Weighted cluster bounds for the periodic Anderson model on the checkerboard lattice at n = 2

Spin-½ electrons move on an infinite two-dimensional lattice with sites A and B in each cell. Each site i also has a second orbital, labelled i′. Each cell's bonds, with the far end's cell offset in brackets, are of two types:
  α (sides): A–B, A–B(1,0), B–A(0,1), A–B(1,−1), with t = 1
  β (diagonals): A–A(1,0), B–B(0,1), with t = 0.5
Each site has six bonds.

  H = −Σ_bonds t T_ij + Σ_sites [U₂ d_i′ + ε′ n_i′ − v T_ii′],

with T_ij = Σ_σ (c†_iσ c_jσ + h.c.), n_i = n_i↑ + n_i↓ and d_i = n_i↑ n_i↓. Here U₂ = 4, ε′ = −1 and v = 2. There are n = 2 electrons per site, or 4 per cell, and e is the ground-state energy per site. How well do clusters of 2 to 4 sites, and stars, bound e from below?

Bounds are rounded outwards (lower ones down, upper ones up), and levels are rounded down unless marked “about”. Unless stated otherwise, gaps and percentages come from the printed numbers.

Single bonds. Sharing each site's terms equally among its bonds writes H as a sum of two-site operators h.
  α, 4 per cell: h = −T_12 − (1/3)(T_11′ + T_22′) + (2/3)(d_1′ + d_2′) − (1/6)(n_1′ + n_2′). With N = 0 to 8 electrons the lowest levels are 0, −7/12 − (1/12)√41 ≥ −1.1170, −2.2310, −2.4648, −2.5564, −2.1921, −1.6580, −0.5 and 2/3.
  β, 2 per cell: h = −0.5 T_12 − (1/3)(T_11′ + T_22′) + (2/3)(d_1′ + d_2′) − (1/6)(n_1′ + n_2′). The levels are 0, −1/3 − (1/6)√5 ≥ −0.7061, −1.3967, −1.6565, −1.7550, −1.4649, −0.9589, −1/6 and 2/3.
The minima add, so e ≥ [4 × (−2.5564) + 2 × (−1.755)]/2 = −6.8678.

Stars. Give each site its own terms, with μ = 0.5, and half of each of its bonds. Its neighbours then enter through a single orbital 2, with hopping ½√(Σt²).
  Σt² = 4 × 1² + 2 × 0.5², so h = −√1.125 T_12 − 2 T_11′ + 4 d_1′ − 1.5 n_1′ − 0.5 n_1, with lowest levels 0, −3.2019, −5.7245, −5.7910, −5.6728, −3.5664 and 0 for N = 0 to 6.
So e ≥ [2 × (−5.7910) + 0.5 × 4]/2 = −4.7910.

Upper bounds come from trial states. Uncorrelated sites, filled at random so as to minimize just the on-site terms, have energy about −4.1970. A Hartree–Fock state with no appreciable local spins and about equal densities on all sites gives e ≤ −4.5495. Separate strips holding 2/3 of the bonds, in matrix-product states of bond dimension 120, give e ≤ −4.5652. A gap is the distance from a lower bound to −4.5652, relative to the energy −4.1970 + 4.5652 = 0.3682 gained over the uncorrelated sites.

Anderson's clusters. Averaging a ground state over the lattice's symmetries keeps its energy and gives equivalent terms equal means. All sites are equivalent. So if a cluster operator h has the same total coefficient, for each type of term, as one cell of H − μ Σ (n_i + n_i′), then 2e − 4μ = ⟨h⟩, which is at least the lowest level λ of h over all sectors of particle number and Sᶻ. Each bound has its own best μ, and a cluster's means refer to a mixture of the lowest states of h with the right density. The table gives the lower bound on e when each total is shared equally, and when the shares are optimized. Sites are named by position, so B10 is site B of cell (1,0).
row | sites | shape | bonds | largest sector | equal weights | optimized | gap | seconds
(a) | A01 B10 A11 | triangle | 2α 1β | 400 | −5.5465 | −5.4400 | 238% | 0.4
(b) | A01 B10 A11 B11 | complete graph | 4α 2β | 4900 | −5.0743 | −5.0743 | 138% | 2
No row reaches the star bound.

Number the sites as listed, from 1. Row (a) has bonds α 12 23, β 13. In its certificate, at μ = 0.19, h is the sum over rows of the coefficient times the average of the operators.
operators | equal share | mean at equal shares (uncertified) | optimized coefficient, rounded
T_ii′, total −4:
  T_11′, T_33′ | 2/3 | 1.53 | −1.18
  T_22′ | 1/3 | 1.23 | −2.82
d_i′, total 8:
  d_1′, d_3′ | 2/3 | 0.15 | 2.42
  d_2′ | 1/3 | 0.12 | 5.58
n_i′, total −2.38:
  n_1′, n_3′ | 2/3 | 0.97 | −0.52
  n_2′ | 1/3 | 0.97 | −1.86
n_i, total −0.38:
  n_1, n_3 | 2/3 | 1.05 | −0.44
  n_2 | 1/3 | 0.99 | 0.06
The terms that leave no choice add −4(T_12 + T_23)/2 − T_13.
With 0, 1, 2, … electrons the lowest levels are about 0.00, −4.85, −9.36, −10.63, −11.19, −11.617, −11.640, −11.02, −10.08, −8.71, −7.25, −3.08, 2.48. The proved minimum gives e ≥ [−11.6400 + 0.19 × 4]/2 = −5.4400. Equal weights let ⟨T_11′⟩ exceed ⟨T_22′⟩ by 0.30, and the optimum brings both to about 1.48.

Reweighting (a) gains 0.1065, or 11% of its gap at equal weights. By the unrounded bounds of separate runs, reweighting only T_ii′ gives 64% of that gain, only n_i′ with n_i gives 2% and only d_i′ gives 2%. Reweighting all but T_ii′ gives 7%, all but n_i′ with n_i gives 79% and all but d_i′ gives 67%.

The gap 0.8748 of (a) splits among the terms of H by the difference of their uncertified means:
term | coefficient per site | mean in the bound | in the best trial state | part of the gap
T_ii′ | −2 | 1.4757 | 1.7601 | −0.569
T_ij on α bonds | −2 | 0.8525 | 0.3180 | 1.069
T_ij on β bonds | −0.5 | 0.8124 | 0.0856 | 0.363
d_i′ | 4 | 0.1517 | 0.1291 | −0.090
n_i′ | −1 | 0.9843 | 0.8828 | 0.102

Result: −4.7910 ≤ e ≤ −4.5652, a gap of 61%. The lower bound comes from the stars, as worked above. The best mean-field energy found, −4.5495, is too high by 0.0157 to 0.2415.